Ising model on the stacked triangular lattice, with J₁, J₂, J₃′, W and h

The infinite stacked triangular lattice consists of the integer points (x, y, z), with metric R² = x² + xy + y² + 2z². Each site has a spin σ = ±1, and H = Σ J σᵢσⱼ + Σ W σᵢσⱼσₖ − Σ h σᵢ, counting each pair once, with couplings labelled by symmetry class. W acts on every image of the triangle (0,0,0), (1,0,0), (1,1,0) (6 per site).

class | R² | example | pairs per site
1 | 1 | (0,0,0) to (1,0,0) | 3
2 | 2 | (0,0,0) to (0,0,1) | 1
3′ | 3 | (0,0,0) to (1,1,0), Δz = 0 | 3

Bound the ground-state energy per site, E₀, for (J₁, J₂, J₃′, W, h) = (4, −1, 2, 1, 13), (3, 1, 1, 1, 9) and (20, 8, −19, 2, 13).

With spatial averages M = ⟨σ⟩, C = ⟨σᵢσⱼ⟩ and T = ⟨σᵢσⱼσₖ⟩, the energy per site is E = 3J₁C₁ + J₂C₂ + 3J₃′C₃′ + 6WT − hM. An inequality that holds in every state of a small cluster can be averaged over all the cluster's symmetry images. That makes it a linear constraint on these moments in any configuration, periodic or not. Below, a, b, c, … are the values on a cluster's sites, in order, and brackets give the classes of their pairs. Each step adds a constraint that the last optimum violates, and minimizes E again. The steps were picked from a wider search, with the final certificate known.

For (4, −1, 2, 1, 13), E = −13M + 12C₁ − C₂ + 6C₃′ + 6T. Term by term, E ≥ −38 at the moments (M, C₁, C₂, C₃′, T) = (1, −1, 1, −1, −1).
On the pair a (0,0,0), b (1,0,0) [in class 1], L₁ = ⟨(1−a)(1−b)⟩ = 1 − 2M + C₁ ≥ 0. It was −2 at the last optimum; now linear programming gives E ≥ −25 at (0, −1, 1, −1, −1).
On the equilateral triangle a (2,0,0), b (0,1,0), c (1,2,0) [all pairs in class 3′], ⟨(a+b+c)²⟩ = 3 + 6C₃′ ≥ 1, as the sum is odd, so L₂ = 1 + 3C₃′ ≥ 0. It was −2; now E ≥ −21 at (0, −1, 1, −1/3, −1).
On (0,0,0), (1,0,0), (0,1,0) [all pairs in class 1], (a+b+c)² ≥ 1 gives L₃ = 1 + 3C₁ ≥ 0. It was −2; now E ≥ −52/3 at (1/3, −1/3, 1, −1/3, −1).
On the centred triangle a (1,−1,0), b (−1,0,0), c (0,0,0), d (0,1,0) [ac, bc, cd in class 1; ab, ad, bd in 3′], ⟨(a+b+c+d−1)²⟩ = 5 − 8M + 6C₁ + 6C₃′ ≥ 1, so L₄ = 2 − 4M + 3C₁ + 3C₃′ ≥ 0. It was −4/3; now E ≥ −44/3 at (1/3, −1/3, 1, 1/9, −1).
On the rhombus a (0,0,0), b (1,0,0), c (0,1,0), d (1,1,0) [ab, ac, bc, bd, cd in 1; ad in 3′], ⟨(a+b+c+d−1)²⟩ = 5 − 8M + 10C₁ + 2C₃′ ≥ 1, so L₅ = 2 − 4M + 5C₁ + C₃′ ≥ 0. It was −8/9; now E ≥ −27/2 at (1/2, 0, 1, 0, −1).
On (0,0,0), (1,0,0), (1,1,0) [ab, bc in 1; ac in 3′; abc in T], L₆ = ⟨(1−a)(1+b)(1−c)⟩ = 1 − M − 2C₁ + C₃′ + T ≥ 0. It was −1/2; now E ≥ −66/5 at (1/5, −1/5, 1, −1/5, −1).
On the rhombus a (0,0,0), b (1,0,0), c (0,1,0), d (1,1,0), add these lines, whose means follow the arrows:
  −(b + c) → −2M
  2bc + ab + ac + bd + cd → 6C₁
  abd + acd → 2T
Over 2⁴ states the least sum is −2, so L₇ = 1 − M + 3C₁ + T ≥ 0. It was −4/5; now E ≥ −21/2 at (1/2, 0, 1, 0, −1/2).
The certificate is E + 21/2 = (15/16)L₁ + (41/32)L₄ + (69/32)L₆ + (123/32)L₇ + (1 − C₂), in which no term is negative. From above, a search of periodic cells suggests σ = −1 only at (0,0,0), with periods (0,0,1), (2,0,0), (0,2,0) (4-site cell). Per cell 6 of 12, 0 of 4 and 6 of 12 pairs are antiparallel, which matches the optimum, so E₀ = −21/2.
Relative to the ordering energy (a uniformly random configuration’s energy minus this one’s), 21/2, the gap went 262%, 138%, 100%, 65%, 40%, 29%, 26%, 0, and dropping one constraint reopens it to 4.1% (L₄), 22% (L₆) or 26% (L₇). Dropping just L₁ costs nothing. As C₃′ = −(5/8)L₁ + (5/16)L₄ + (1/16)L₆ − (1/16)L₇, any configuration within ε of E₀ has −(2/3)ε ≤ C₃′ ≤ (10/41)ε.

For (3, 1, 1, 1, 9), E = −9M + 9C₁ + C₂ + 3C₃′ + 6T. With L₁ to L₇, E ≥ −17/2 at (1/2, 0, −1, 0, −1/2).
On (0,0,0), (0,0,1) [in class 2], L₈ = ⟨(1−a)(1−b)⟩ = 1 − 2M + C₂ ≥ 0. It was −1; now E ≥ −38/5 at (1/5, −1/15, −3/5, −1/3, −3/5).
On the centred triangle a (1,−1,0), b (−1,0,0), c (0,0,0), d (0,1,0) [ab, ad, bd in class 3′; abc, acd, bcd in T], ⟨(1−a)(1−b)(1+c)(1−d) + (1+a)(1+b)(1+c)(1+d)⟩ = 2 + 2M + 6C₃′ + 6T, so L₉ = 1 + M + 3C₃′ + 3T ≥ 0. It was −8/5; now E ≥ −15/2 at (1/2, 0, 0, 0, −1/2).
The certificate is E + 15/2 = (5/16)L₄ + (15/8)L₆ + (63/16)L₇ + L₈ + (1/16)L₉. Take σ = −1 only at (0,0,0), with periods (1,0,1), (1,0,−1), (0,2,0) (4-site cell). Per cell 6 of 12, 2 of 4 and 6 of 12 pairs are antiparallel, which matches the optimum, so E₀ = −15/2.
Relative to the ordering energy, 15/2, the gap went 13%, 1.3%, 0, and dropping one constraint reopens it to 6.7% (L₆), 32% (L₇), 13% (L₈) or 1.3% (L₉). Dropping just L₄ costs nothing. For general couplings the multipliers are (2J₁ − 2J₂ + 10J₃′ − 18W + h)/16 on L₄, (18W + 3h − 6J₁ − 6J₂ − 6J₃′)/8 on L₆, (6J₁ − 6J₂ − 18J₃′ + 42W + 3h)/16 on L₇, J₂ on L₈ and (2J₁ + 6J₂ + 10J₃′ + 6W − 3h)/16 on L₉. Varying h alone, the proof holds for 4 ≤ h ≤ 28/3. Below 4 the structure is beaten by σ = −1 only where y + z ≡ 0 mod 2 (2-site cell), with moments (0, −1/3, −1, −1/3, 0).

For (20, 8, −19, 2, 13), E = −13M + 60C₁ + 8C₂ − 57C₃′ + 12T. With L₁ to L₉, E ≥ −85 at (0, −1/3, −1, 1, 0).
The certificate is E + 85 = 8L₃ + 12L₇ + (1/2)L₈ + (15/2)(1 + C₂) + 57(1 − C₃′). Take σ = −1 only where 2x − 2y + 3z ≡ 0, 1, 2 mod 6 (6-site cell). Per cell 12 of 18, 6 of 6 and 0 of 18 pairs are antiparallel, which matches the optimum, so E₀ = −85.
Relative to the ordering energy, 85, dropping one constraint reopens the gap to 18% (L₃), 14% (L₇) or 0.39% (L₈). The simpler choice of σ = −1 only where x − y − z ≡ 0 mod 3 (3-site cell) has moments (1/3, −1/3, −1/3, 1, 1/3), so the certificate's nonzero term is 1 + C₂ = 2/3, and it lies (15/2)·(2/3) = 5 above the lower bound.

The searches whose results were kept took 1 s.